Closing an energy window from both sides: the valence electrons of BS⁺ at 2.65 Å

BS⁺, with its nuclei 2.65 Å apart along z. We keep 8 electrons in 8 localized ROHF/cc-pVDZ orbitals of the triplet, and freeze the other 12. Filled in the mean field: 1 = s(S), 2 = s(B), 3 = px(S). Half filled: 4 = σ(B–S), 5 = py(S). Empty: 6 = px(B), 7 = py(B), 8 = σ*(B–S).

H = Σ h_pq E_pq + ½ Σ (pq|rs)(E_pq E_rs − δ_qr E_ps), where E_pq = a_p†a_q + b_p†b_q, and a and b annihilate up and down electrons. Our bounds are for this finite model, defined by these rounded integrals, with h_pq = h_qp, (pq|rs) = (qp|rs) = (rs|pq) and all others zero. Repulsion integrals under 8 were replaced by their mean field. All energies are in millihartree.
h11 = −3720, h22 = −2588, h33 = −3116, h44 = −3107, h55 = −3149, h66 = −2283, h77 = −2276, h88 = −2443, h12 = −43, h14 = −54, h18 = 141, h24 = −204, h28 = −178, h36 = 114, h48 = 235, h57 = 74
(11|11) = 526, (11|22) = 208, (11|33) = 473, (11|44) = 450, (11|55) = 483, (11|66) = 202, (11|77) = 198, (11|88) = 254, (22|22) = 490, (22|33) = 200, (22|44) = 244, (22|55) = 198, (22|66) = 463, (22|77) = 466, (22|88) = 447, (33|33) = 467, (33|44) = 397, (33|55) = 423, (33|66) = 198, (33|77) = 192, (33|88) = 236, (44|44) = 430, (44|55) = 404, (44|66) = 232, (44|77) = 230, (44|88) = 280, (55|55) = 485, (55|66) = 192, (55|77) = 192, (55|88) = 236, (66|66) = 474, (66|77) = 428, (66|88) = 411, (77|77) = 479, (77|88) = 413, (88|88) = 445
(13|13) = 102, (14|14) = 97, (15|15) = 105, (18|18) = 19, (24|24) = 25, (26|26) = 95, (27|27) = 97, (28|28) = 86, (34|34) = 24, (35|35) = 26, (36|36) = 11, (45|45) = 24, (48|48) = 60, (67|67) = 24, (68|68) = 23, (78|78) = 23
(11|18) = −38, (11|24) = 47, (11|28) = 26, (11|36) = −41, (11|48) = −93, (11|57) = −29, (22|14) = 46, (22|18) = 8, (22|24) = −33, (22|28) = 19, (22|36) = 34, (22|48) = 82, (22|57) = 22, (33|14) = −8, (33|18) = −32, (33|24) = 39, (33|28) = 24, (33|36) = −41, (33|48) = −75, (33|57) = −23, (44|14) = −9, (44|18) = −19, (44|24) = 37, (44|28) = 23, (44|36) = −25, (44|48) = −68, (44|57) = −18, (55|14) = −10, (55|18) = −32, (55|24) = 40, (55|28) = 24, (55|36) = −35, (55|48) = −78, (55|57) = −30, (66|14) = 39, (66|24) = −33, (66|28) = 17, (66|36) = 35, (66|48) = 72, (66|57) = 19, (77|14) = 40, (77|24) = −34, (77|28) = 17, (77|36) = 30, (77|48) = 73, (77|57) = 23, (88|14) = 43, (88|24) = −18, (88|28) = 21, (88|36) = 22, (88|48) = 63, (88|57) = 14
(12|14) = 13, (12|28) = 10, (13|16) = −16, (13|26) = 9, (13|38) = −10, (14|18) = −31, (14|28) = 12, (14|36) = 10, (14|48) = 19, (14|57) = 8, (15|17) = −11, (15|27) = 9, (15|58) = −11, (18|48) = 13, (23|26) = 13, (24|28) = 33, (24|36) = −8, (24|48) = −25, (25|27) = 8, (26|46) = −15, (27|47) = −15, (28|48) = −8, (34|38) = −8, (36|48) = 21, (45|58) = −8, (48|57) = 14

We want a narrow window on the energy E of the lowest triplet. Is the lower bound or the trial state more at fault? The variational 2-RDM (two-electron reduced density matrix) lower bound, or bootstrap, is a semidefinite program. Its unknowns are the one- and two-body moments (expectation values), and it minimizes ⟨H⟩ under conditions that the true state meets. The moments that it finds, the minimizer, need not be those of any state. They can be taken real, and averaged over spin rotations and the changes of orbitals' signs that leave H unchanged. For an open shell, averaging over rotations makes the program smaller but the bound weaker. We start with the sum rules ⟨N⟩ = 8, ⟨E_pq N⟩ = 8⟨E_pq⟩ and ⟨S²⟩ = 2, and with ⟨O†O⟩ ≥ 0 for every O that removes two electrons (the P condition), adds two (Q) or moves one (G). At each step we try further conditions, going on to larger ones, up to a limit, if none gains much. We shortlist them by their results, and from that list keep the cheapest that gains at least three quarters as much as the best. We then try some larger trial states, and take the smallest that would gain more than that condition did. As if full CI were out of reach, we allow at most 1999 coefficients.

For orbital 1, say, α1 = a1†a1, β1 = b1†b1, α1′ = 1 − α1, n1 = E11, m1 = 2 − n1, q1 = n1 − 1, S1 is its spin, and z1, s1 and d1 project on zero, single and double occupation. A configuration lists the number of electrons in each orbital. The upper bound comes from a cheap configuration-interaction (CI) trial state, here CI in the configurations 22121000, 20121020, 20121200, 20121002, 22101002, 22111001, 22021100, 22011101 and 21111200, at −15881.692. Its main configurations, with their weights rounded down, are 22121000 92.3%, 20121200 2.3%, 20121020 2.1%, 20121002 1.1%, 22111001 0.77%, 22101002 0.58%. We start from the minimizer's likeliest configuration, and add others, now and later, in order of their gains in perturbation theory. Numbers are computed in floating point unless they are called proved. Proved bounds are rounded outwards. Unproved energies and gains can be off by 1 in their last digit, as we round them so that they add up. Working uses the printed numbers, an expectation value given without working uses the unrounded moments, and a 0 may be a small number rounded.

Step 1. P, Q and G give −15917.204, which leaves a gap of 35.512. We show a few of the moments, rounded, in units of 10⁻⁴. We mostly pick ones that differ a lot from the trial state's, or that a test below depends on.
moment | meaning | trial state | minimizer
d7 | py(B) doubly occupied | 219 | 455
q4 | excess electrons in σ(B–S) | 9766 | 7380
s4 | σ(B–S) singly occupied | 118 | 2111
q4n8 | excess electrons in σ(B–S) times electrons in σ*(B–S) | 118 | −917
S5·S7 | spin correlation of py(S) and py(B) | 0 | −451
E84 | an electron from σ(B–S) to σ*(B–S) | 616 | 988
E82² | a pair from s(B) to σ*(B–S) | −2078 | −3156
Against the trial state, the minimizer changes the terms of H that move no electrons by +58.83. Among the others, it saves most on moving an electron from σ(B–S) to σ*(B–S) (−21.17), then a pair from s(B) to σ*(B–S) (−9.26), then an electron from s(B) to σ(B–S) (−8.22).

Erdahl's T1 condition is ⟨O†O + OO†⟩ ≥ 0 for any sum O of products of three annihilators. The three-body terms cancel. T2 is like T1, but for products of a creator followed by two annihilators. The negative eigenvalues of the whole T1 matrix, over spin orbitals, add up to −8356 in those units, with most weight on products of the orbitals 336 (8%), 458 (7%), 448 (6%) and 257 (5%). Those of T2 add up to −40666, led by 8†48 (4%), 6†48 (3%), 7†57 (3%) and 7†48 (3%).

To find the numbered tests, we scan thousands of simple inequalities at the minimizer, and pick a few that it breaks, favouring short ones with a large estimated gain.

(1) The spin of py(S) can couple to py(B) only while that holds one electron, and S5·S7 is −¾ in a singlet and ¼ in a triplet. So S5·S7 ≥ −¾ s7.
⟨¾ s7 + S5·S7⟩ = ¾(242) + (−451) = −269.5, which is impossible. The trial state gives 0.

(2) X = α4 + β4 + α8 − 1 takes integer values, so X(X − 1) ≥ 0.
⟨½X(X − 1)⟩ = ⟨1 − α4 − β4 − α8 + α4β4 + α4α8 + β4α8⟩ = 10000 − 8690 − 8690 − 691 + 7635 + 28 + 205 = −203, which is impossible. The trial state gives 117. Mixing in 203/320 ≈ 63% of the trial state would repair it, so alone it can close at most that much of the gap.

T2′ extends T2 by letting each of its two squares add its own single annihilators, on any of the same orbitals, to O. Braces limit O to some orbitals. Three sets in braces give the orbitals for each of O's three factors. Doublet or quartet limits O to that spin. We can ask that a few orbitals have a positive reduced density matrix, with only the electron numbers and spins that the other orbitals can complete. Its higher moments are new unknowns, shared with any other condition on those orbitals.
A condition's cost is its number of Lagrange multipliers: one for an equation or inequality, and r(r + 1)/2 for each spin block with r rows, which makes 6304 for P, Q and G. Its least eigenvalue is that of its matrix at the current minimizer, in the moments' units, with a row for each distinct product of operators. Its gain is the rise in the bound when we add it and solve again. A density matrix has a row for each allowed state. Higher moments are chosen to make the least eigenvalue as large as possible, even where kept conditions share them.
To search for good orbitals for a type of condition, we estimate the gains of many choices, solve with up to three of the most promising, and list the best. Other candidates may just take the orbitals of a numbered test. In all we solve with 10 conditions, and list 7.
condition | cost | least eigenvalue | gain
(1) alone | 1 | – | 0.168
(2) alone | 1 | – | 0.437
density matrix of {5,7} | 15 | −46 | 0.376
density matrix of {2,4,8} | 105 | −29 | 5.608
density matrices of {2,4,8}, {4,5,8} and {5,6,7} | 315 | −29 | 7.748
quartet T2 on {2,3,4,5,8} | 1275 | −282 | 2.311
T2′ on {2,4,5,8}†{2,8}{2,4,5} | 1588 | −292 | 3.118
We keep the density matrices of {2,4,8}, {4,5,8} and {5,6,7}, and the gap falls to 27.764.

We can also lower the upper bound. The trial state has 15 coefficients, one for each spin-adapted configuration, and we try some with more.
trial state | coefficients | fall in energy
the same CI with 21111020, 21111002, 12121001, 12111002, 20221100, 21121001, 22110011 and 20122010 added | 35 | 5.930
multireference CISD (up to two electrons moved from 22121000 or 20121200) | 587 | 7.621
multireference CISD (up to two electrons moved from 22121000, 20121200 or 20121020) | 759 | 8.245
CI with at most four singly occupied orbitals | 1820 | 8.626
We move to multireference CISD (up to two electrons moved from 22121000, 20121200 or 20121020), at −15889.937, and the gap falls to 19.519.

Step 2. The unit is now 10⁻³.
moment | meaning | trial state | minimizer
q3 | excess electrons in px(S) | −2 | 91
q4 | excess electrons in σ(B–S) | 956 | 721
s4 | σ(B–S) singly occupied | 27 | 238
S3·S6 | spin correlation of px(S) and px(B) | 0 | −50
E84 | an electron from σ(B–S) to σ*(B–S) | 83 | 66

The negative eigenvalues of T1 add up to −475, led by 336 (7%), 356 (7%), 256 (5%) and 267 (4%). Those of T2 add up to −2425, led by 6†36 (5%), 2†25 (3%), 6†56 (2%) and 2†24 (2%).

(3) An orbital that is empty or doubly occupied acts as a spin ½ (Anderson's pseudospin), which adding a pair flips. W = ¼[(n2 − 1)(n3 − 1) − (E23² + E32²)] is a product of the pseudospins of s(B) and px(S). It is ¼ or −¾ if neither is singly occupied, and otherwise 0. So W ≤ ¼(1 − s3).
⟨¼(1 − s3) − W⟩ = ⟨¼ − ¼ q3 − ¼ s3 + ¼ m2q3 + ½ E32²⟩ = 250 − ¼(91) − ¼(904) + ¼(−25) + ½(−3) = −6.5, which is impossible. The trial state gives 0.5.

(4) X = α3 + α6 − β6 takes integer values, so X(X − 1) ≥ 0.
⟨½X(X − 1)⟩ = ⟨β6 + α3α6 − α3β6 − α6β6⟩ = 47 + 2 − 36 − 39 = −26, which is impossible. The trial state gives 1.9.

We solve with 24 conditions, and list 9. From a long list like this one we also drop some at random, but never the best of all.
condition | cost | least eigenvalue | gain
(4) alone | 1 | – | 0.418
density matrix of {2,3} | 15 | −3.3 | 0.071
density matrix of {3,6} | 15 | −6.5 | 0.470
density matrix of {2,4,8} | 105 | 0 | 0.000
density matrix of {2,6,7,8} | 943 | −0.26 | 2.996
quartet T2 on {1,3,4,6,8} | 1275 | −27 | 0.951
T1 on {2,5,6,7}{3,5,6,7,8}{2,3,4,6,7,8} | 5545 | −26 | 2.502
T1 on {3,5,6,7}{2,3,4,6,7,8}{2,4,5,6,7,8} | 6055 | −27 | 2.872
T1 on {2,3,4,5,6,7,8} | 6958 | −27 | 3.256
The last addition has cut the gain of the density matrix of {2,4,8} from 5.608 to 0.000. We keep the density matrix of {2,6,7,8}, and the gap falls to 16.523.

trial state | coefficients | fall in energy
the same CI with 22001102, 22100012 and 20201102 added | 762 | 0.306
the same CI with 22001102, 22100012, 20201102, 22010111, 02211101, 20001122, 02112011 and 12011102 added | 775 | 0.349
CISDT (up to three electrons moved from 22121000) | 1172 | −0.268
CI with at most four singly occupied orbitals | 1820 | 0.381
The condition gained more, so the trial state stays.

Step 3. The unit is now 10⁻⁴.
moment | meaning | trial state | minimizer
d6 | px(B) doubly occupied | 278 | 353
q4 | excess electrons in σ(B–S) | 9559 | 7328
s4 | σ(B–S) singly occupied | 267 | 2308
S3·S6 | spin correlation of px(S) and px(B) | 0 | −527
E84 | an electron from σ(B–S) to σ*(B–S) | 834 | 779
Against the trial state, the minimizer changes the terms of H that move no electrons by +40.59. Among the others, it saves most on moving an electron from σ(B–S) to σ*(B–S) (−14.27), then an electron from px(S) to px(B) (−9.65), then an electron from py(S) to py(B) (−7.21).

The negative eigenvalues of T1 add up to −4430, led by 356 (7%), 336 (7%), 256 (6%) and 357 (4%). Those of T2 add up to −18619, led by 6†36 (7%), 6†56 (3%), 2†25 (3%) and 6†37 (2%).

(5) The spin of px(B) can't pair fully with px(S) and py(S) at once. They have spin j ≤ 1, and its product with a spin ½ is at least −(j + 1)/2. So S6·(S3 + S5) ≥ −s6.
⟨s6 + S3·S6 + S5·S6⟩ = 168 + (−527) + (−39) = −398, which is impossible. The trial state gives 48.

(6) W = 2 S3·S6 + S4·S6 vanishes unless px(B) has an unpaired electron. If only orbital 3 has one too, W ≥ −3/2, and if only 4 has, W ≥ −¾. If both have, W is ¾ in the quartet and −¾ ± ½√3 in the doublets. So, rounding down, W ≥ −(13/8) s6.
⟨(13/8) s6 + 2 S3·S6 + S4·S6⟩ = (13/8)(168) + 2(−527) + 35 = −746, which is impossible. The trial state gives 63.

We solve with 10 conditions, and list 9.
condition | cost | least eigenvalue | gain
(5) alone | 1 | – | 0.609
(6) alone | 1 | – | 0.595
density matrix of {3,4,6} | 105 | −17 | 0.814
density matrix of {3,5,6} | 105 | −17 | 1.083
density matrix of {3,5,6,7} | 943 | −5.5 | 2.395
density matrices of {2,3,6,7} and {3,5,6,7} | 1886 | −5.5 | 2.866
T1 on {2,3,4,5,6,7,8} | 6958 | −255 | 2.352
quartet T2 on {1,2,3,4,5,6,8} | 10878 | −287 | 2.025
doublet T1 | 14196 | −264 | 3.257
We keep the density matrices of {2,3,6,7} and {3,5,6,7}, and the gap falls to 13.657.

trial state | coefficients | fall in energy
the same CI with 22001102, 22100012 and 20201102 added | 762 | 0.306
the same CI with 22001102, 22100012, 20201102, 22010111, 02211101, 20001122, 02112011 and 12011102 added | 775 | 0.349
CI with at most four singly occupied orbitals | 1820 | 0.381
The condition gained more, so the trial state stays.

Step 4.
moment | meaning | trial state | minimizer
q4 | excess electrons in σ(B–S) | 9559 | 7990
s4 | σ(B–S) singly occupied | 267 | 1524
z1 | s(S) empty | 2 | 32
E84 | an electron from σ(B–S) to σ*(B–S) | 834 | 871
E41n8 | an electron from s(S) to σ(B–S), times electrons in σ*(B–S) | −142 | −337

The negative eigenvalues of T1 add up to −2110, led by 348 (10%), 336 (5%), 458 (5%) and 455 (4%). Those of T2 add up to −10301, led by 8†38 (4%), 8†48 (4%), 2†25 (4%) and 6†48 (3%).

(7) This tests the amplitude for moving an electron from s(S) to σ(B–S) with the T2 operators u = b1†a1a8, v = b4†a1a8 and w = b4†a1a4, writing (u,v) for ⟨u†v + vu†⟩.
(u,u) = ⟨α1β1′α8 + α1′β1α8′⟩ = ⟨α1′ − α1′β1′ − α1′α8 + β1′α8⟩ = 48 − 32 − 44 + 35 = 7
(v,v) = ⟨α1β4′α8 + α1′β4α8′⟩ = ⟨α8 + α1′β4 − α1′α8 − β4α8⟩ = 590 + 33 − 44 − 333 = 246
(w,w) = ⟨α1α4β4′ + α1′α4′β4⟩ = ⟨α4 − α1′α4 + α1′β4 − α4β4⟩ = 8995 − 44 + 33 − 8233 = 751
(u,v) = ⟨b4†b1α1′ − b4†b1α8⟩ = −5 − (−73) = 68
(u,w) = ⟨−a8†b4†b1a4⟩ = −5
(v,w) = ⟨a8†a4 − a8†a4α1′ − a8†a4β4⟩ = 436 − 0 − 599 = −163
For O = 15u − 4v − w, (O,O) = 225(7) + 16(246) + 751 − 120(68) − 30(−5) + 8(−163) = −3052, which is impossible. The trial state gives 2011.

We solve with 7 conditions, and list 5.
condition | cost | least eigenvalue | gain
density matrices of {1,2,4}, {1,3,8}, {1,4,8} and {1,5,8} | 420 | −1.7 | 0.657
T2 on {1,4,8} | 423 | −14 | 0.191
density matrix of {1,2,4,8} | 943 | −1.1 | 1.860
T1 on {3,5,6,7}{2,3,4,6,7,8}{2,4,5,6,7,8} | 6055 | −124 | 0.877
doublet T1 | 14196 | −145 | 1.806
We keep the density matrix of {1,2,4,8}, and the gap falls to 11.797.

trial state | coefficients | fall in energy
the same CI with 22001102, 22100012 and 20201102 added | 762 | 0.306
the same CI with 22001102, 22100012, 20201102, 22010111, 02211101, 20001122, 02112011 and 12011102 added | 775 | 0.349
CI with at most four singly occupied orbitals | 1820 | 0.381
The condition gained more, so the trial state stays.

Step 5.
moment | meaning | trial state | minimizer
d8 | σ*(B–S) doubly occupied | 228 | 354
q4 | excess electrons in σ(B–S) | 9559 | 8119
s4 | σ(B–S) singly occupied | 267 | 1384
E84 | an electron from σ(B–S) to σ*(B–S) | 834 | 856
E34E83 | electrons from σ(B–S) to px(S) and from px(S) to σ*(B–S) | 730 | 1788
Against the trial state, the minimizer changes the terms of H that move no electrons by +27.18. Among the others, it saves most on moving an electron from σ(B–S) to σ*(B–S) (−11.40), then an electron from s(B) to σ(B–S) (−4.74), then an electron from py(S) to py(B) (−4.30).

The negative eigenvalues of T1 add up to −2013, led by 348 (10%), 455 (7%), 336 (5%) and 227 (5%). Those of T2 add up to −8676, led by 8†38 (5%), 8†48 (4%), 2†25 (4%) and 7†47 (3%).

(8) This tests the amplitude for moving an electron from σ(B–S) to σ*(B–S) with the T2 operators u = b8†a4a8, v = b8†a2a8 and w = b3†a3a8.
(u,u) = ⟨α4α8β8′ + α4′α8′β8⟩ = ⟨β8 + α4α8 − α4β8 − α8β8⟩ = 572 + 210 − 316 − 354 = 112
(v,v) = ⟨α2α8β8′ + α2′α8′β8⟩ = ⟨α8 − α2′α8 + α2′β8 − α8β8⟩ = 572 − 258 + 273 − 354 = 233
(w,w) = ⟨α3β3′α8 + α3′β3α8′⟩ = ⟨β3 − α3β3 + α3α8 − β3α8⟩ = 5318 − 664 + 210 − 368 = 4496
(u,v) = ⟨a4†a2α8 − a4†a2β8⟩ = 102 − 94 = 8
(u,w) = ⟨−a3†b8†b3a4⟩ = −749
(v,w) = ⟨−a3†b8†b3a2⟩ = 314
For O = 12u − 3v + 2w, (O,O) = 144(112) + 9(233) + 4(4496) − 72(8) + 48(−749) − 12(314) = −4087, which is impossible. The trial state gives 13853.

We solve with 7 conditions, and list 6.
condition | cost | least eigenvalue | gain
T2 on {3,8}†{8}{2,3,4} | 99 | −27 | 0.024
density matrices of {2,3,5}, {2,4,5}, {2,5,7} and {3,4,8} | 420 | −12 | 0.892
density matrix of {2,3,4,8} | 943 | −3.3 | 1.087
doublet T1 on {3,5,6,7}{2,4,6,7,8}{2,3,4,5,7,8} | 5253 | −122 | 1.150
doublet T1 | 14196 | −140 | 1.554
all of T1 | 15792 | −140 | 1.554
We keep doublet T1, and the gap falls to 10.243.

trial state | coefficients | fall in energy
the same CI with 22001102, 22100012 and 20201102 added | 762 | 0.306
the same CI with 22001102, 22100012, 20201102, 22010111, 02211101, 20001122, 02112011 and 12011102 added | 775 | 0.349
CI with at most four singly occupied orbitals | 1820 | 0.381
The condition gained more, so the trial state stays.

We stop here, at our limit of five steps.

These five additions cost 18283. Leaving out each addition in turn would lose 0.610, 2.686, 1.324, 1.608 and 1.554. For comparison, with the last trial state, P, Q and G would leave 18.615 with all of T1 at a cost of 15792, or 3.592 with all of T2′ at a cost of 164856.

For the member of the multiplet with Sz = S, which S₊ annihilates, instead of the average over rotations, P, Q and G alone would cost 18200 and leave an energy gap of 15.766.

For the conditions that we kept, the Lagrange multipliers write H as a constant plus terms with nonnegative expectation values (a sum-of-squares certificate, too long to print). Rounding them and the trial state, checking in exact arithmetic and rounding the result outwards proves −15900.181 ≤ E ≤ −15889.937.
Evaluating the certificate in the trial state shows where the remaining gap is, rounded so as to add up: 0.107 in P, 0.525 in Q, 5.277 in G, 0.336 in the density matrices of {2,4,8}, {4,5,8} and {5,6,7}, 0.396 in the density matrix of {2,6,7,8}, 0.379 in the density matrices of {2,3,6,7} and {3,5,6,7}, 0.737 in the density matrix of {1,2,4,8} and 2.486 in doublet T1. Full CI, which is affordable here, gives −15890.343, so 0.406 of the gap is the trial state's own error.